Testing a local energy checked on a grid for a sextic potential in three dimensions

(a) A particle in three dimensions has H = −∇² + V with V = 4r⁶ − 2r⁴ − r²/2 (ħ²/2m = 1). E₀ is its lowest energy. The ground state has no node, so work among radial states. Here ∇²ψ = ψ″ + 2ψ′/r, with weight r². Let C be the least value of Hξ/ξ at r = 1/2, 1, 3/2 and 2, where ξ > 0 has −ξ′/ξ = r³ + 3r/2. Prove or refute the claim E₀ ≥ C.
(b) As in (a), with V = 4r⁶ − 2r⁴ − r² and −ξ′/ξ = 4r³/3 + 4r/3.

Bounds are rounded outwards (lower ones down, upper ones up), and in the proof C is rounded towards E₀. Gaps and percentages come from the rounded numbers as printed.

(a) The local energy is 4r⁶ − 2r⁴ − r²/2 + (5r² + 9/2) − (r⁶ + 3r⁴ + 9r²/4) = 3r⁶ − 5r⁴ + 9r²/4 + 9/2, with the values
  r = 1/2: 3/64 − 5/16 + 9/16 + 9/2 = 307/64
  r = 1: 3 − 5 + 9/4 + 9/2 = 19/4
  r = 3/2: 2187/64 − 405/16 + 81/16 + 9/2 = 1179/64
  r = 2: 192 − 80 + 9 + 9/2 = 251/2
so C = 19/4 = 4.75. But as r → 0 it tends to 9/2, which is lower, so Barta's inequality with ξ does not give C.

For real W(r), integrating ‖ψ′ + Wψ‖² by parts gives H = A†A + U, with A = d/dr + W and U = V + div W − W², where div W = W′ + 2W/r (it is enough to treat ψ that vanish near r = 0). As A†A ≥ 0, E₀ ≥ inf U, and a number lies under U if the difference can be written with no negative term. With W = kr³ + br² + ar, U = (4 − k²)r⁶ − 2bkr⁵ − (2ak + b² + 2)r⁴ − 2abr³ + (−a² + 5k − 1/2)r² + 4br + 3a, and inf U is largest near a = 2.00, b = −1.26 and k = 2.00. For W = 49r³/25 − 31r²/25 + 2r,
  div W = 49r²/5 − 124r/25 + 6 and W² = 2401r⁶/625 − 3038r⁵/625 + 5861r⁴/625 − 124r³/25 + 4r²
  U = 99r⁶/625 + 3038r⁵/625 − 7111r⁴/625 + 124r³/25 + 53r²/10 − 124r/25 + 6
  U − 122/25 = (r − 1)²[(r − 1/2)²(99r²/625 + 667r/125 + 10289/2500) + 253r/1250 + 149/14000] + (99/350)(r − 8/15)² ≥ 0
so E₀ ≥ 122/25 = 4.88. That exceeds C, so the claim is true here.

Upper bound. The mean energy of any trial state is at least E₀. The state ψ = e^(−ar²/2) has ⟨rⁿ⁺²⟩/⟨rⁿ⟩ = (n + 3)/(2a), and kinetic energy 3a/2. So ⟨H⟩ = 3a/2 + 105/(2a³) − 15/(2a²) − 3/(4a), which has a minimum near a = 2.91, and a = 3 gives E₀ ≤ 9/2 + 35/18 − 5/6 − 1/4 = 193/36 < 5.362.

A more flexible state does better. Take ψ = (1 + 2r²)φ with φ = e^(−9r²/4), so that ψ′/φ = −9r³ − r/2. Averaging over the normalized φ², ⟨rⁿ⁺²⟩/⟨rⁿ⟩ = (n + 3)/9, so ⟨r²⟩ = 1/3, ⟨r⁴⟩ = 5/27, ⟨r⁶⟩ = 35/243, ⟨r⁸⟩ = 35/243 and ⟨r¹⁰⟩ = 385/2187. Then
  norm = ⟨4r⁴ + 4r² + 1⟩ = 20/27 + 4/3 + 1 = 83/27
  kinetic = ⟨81r⁶ + 9r⁴ + r²/4⟩ = 35/3 + 5/3 + 1/12 = 161/12
  potential = ⟨16r¹⁰ + 8r⁸ − 6r⁶ − 4r⁴ − r²/2⟩ = 6160/2187 + 280/243 − 70/81 − 20/27 − 1/6 = 9611/4374
and E₀ ≤ (161/12 + 9611/4374)/(83/27) < 5.080.

So 4.880 ≤ E₀ ≤ 5.080, a gap of 3.8% of the zero-point energy (5.26). Numerically (uncertified) E₀ ≈ 4.9943. On the same scale the lower bound misses it by 2.2%, and the upper bounds 5.362 and 5.080 by 7.0% and 1.6%. C = 4.75 lies below the numerical E₀ by 4.6% of that scale.

(b) The local energy is 4r⁶ − 2r⁴ − r² + (20r²/3 + 4) − (16r⁶/9 + 32r⁴/9 + 16r²/9) = 20r⁶/9 − 50r⁴/9 + 35r²/9 + 4, with the values
  r = 1/2: 5/144 − 25/72 + 35/36 + 4 = 671/144
  r = 1: 20/9 − 50/9 + 35/9 + 4 = 41/9
  r = 3/2: 405/16 − 225/8 + 35/4 + 4 = 159/16
  r = 2: 1280/9 − 800/9 + 140/9 + 4 = 656/9
so C = 41/9 < 4.556. But as r → 0 it tends to 4, which is lower, so Barta's inequality with ξ does not give C.

With W = kr³ + br² + ar, U = (4 − k²)r⁶ − 2bkr⁵ − (2ak + b² + 2)r⁴ − 2abr³ + (−a² + 5k − 1)r² + 4br + 3a, and inf U is largest near a = 1.89, b = −1.21 and k = 2.00. For W = 2r³ − 5r²/4 + 23r/12,
  div W = 10r² − 5r + 23/4 and W² = 4r⁶ − 5r⁵ + 443r⁴/48 − 115r³/24 + 529r²/144
  U = 5r⁵ − 539r⁴/48 + 115r³/24 + 767r²/144 − 5r + 23/4
  U − 374/81 = (r − 1)²[5r(r − 1/2)² + (181/48)(r − 94/181)² + 2843/45612] + (1/7)(r − 11/18)² ≥ 0
so E₀ ≥ 374/81 > 4.617. That exceeds C, so the claim is true here.

Upper bound. The state ψ = e^(−ar²/2) has ⟨rⁿ⁺²⟩/⟨rⁿ⟩ = (n + 3)/(2a), and kinetic energy 3a/2. So ⟨H⟩ = 3a/2 + 105/(2a³) − 15/(2a²) − 3/(2a), which has a minimum near a = 2.87, and a = 3 gives E₀ ≤ 9/2 + 35/18 − 5/6 − 1/2 = 46/9 < 5.112.

A more flexible state does better. Take ψ = (1 + 3r²)φ with φ = e^(−9r²/4), so that ψ′/φ = 3r/2 − 27r³/2. Averaging over the normalized φ², ⟨rⁿ⁺²⟩/⟨rⁿ⟩ = (n + 3)/9, so ⟨r²⟩ = 1/3, ⟨r⁴⟩ = 5/27, ⟨r⁶⟩ = 35/243, ⟨r⁸⟩ = 35/243 and ⟨r¹⁰⟩ = 385/2187. Then
  norm = ⟨9r⁴ + 6r² + 1⟩ = 5/3 + 2 + 1 = 14/3
  kinetic = ⟨729r⁶/4 − 81r⁴/2 + 9r²/4⟩ = 105/4 − 15/2 + 3/4 = 39/2
  potential = ⟨36r¹⁰ + 6r⁸ − 17r⁶ − 8r⁴ − r²⟩ = 1540/243 + 70/81 − 595/243 − 40/27 − 1/3 = 238/81
and E₀ ≤ (39/2 + 238/81)/(14/3) = 3635/756 < 4.809.

So 4.617 ≤ E₀ ≤ 4.809, a gap of 3.7% of the zero-point energy (5.20). Numerically (uncertified) E₀ ≈ 4.7040. On the same scale the lower bound misses it by 1.7%, and the upper bounds 5.112 and 4.809 by 7.8% and 2.0%. C ≈ 4.5556 lies below the numerical E₀ by 2.9% of that scale.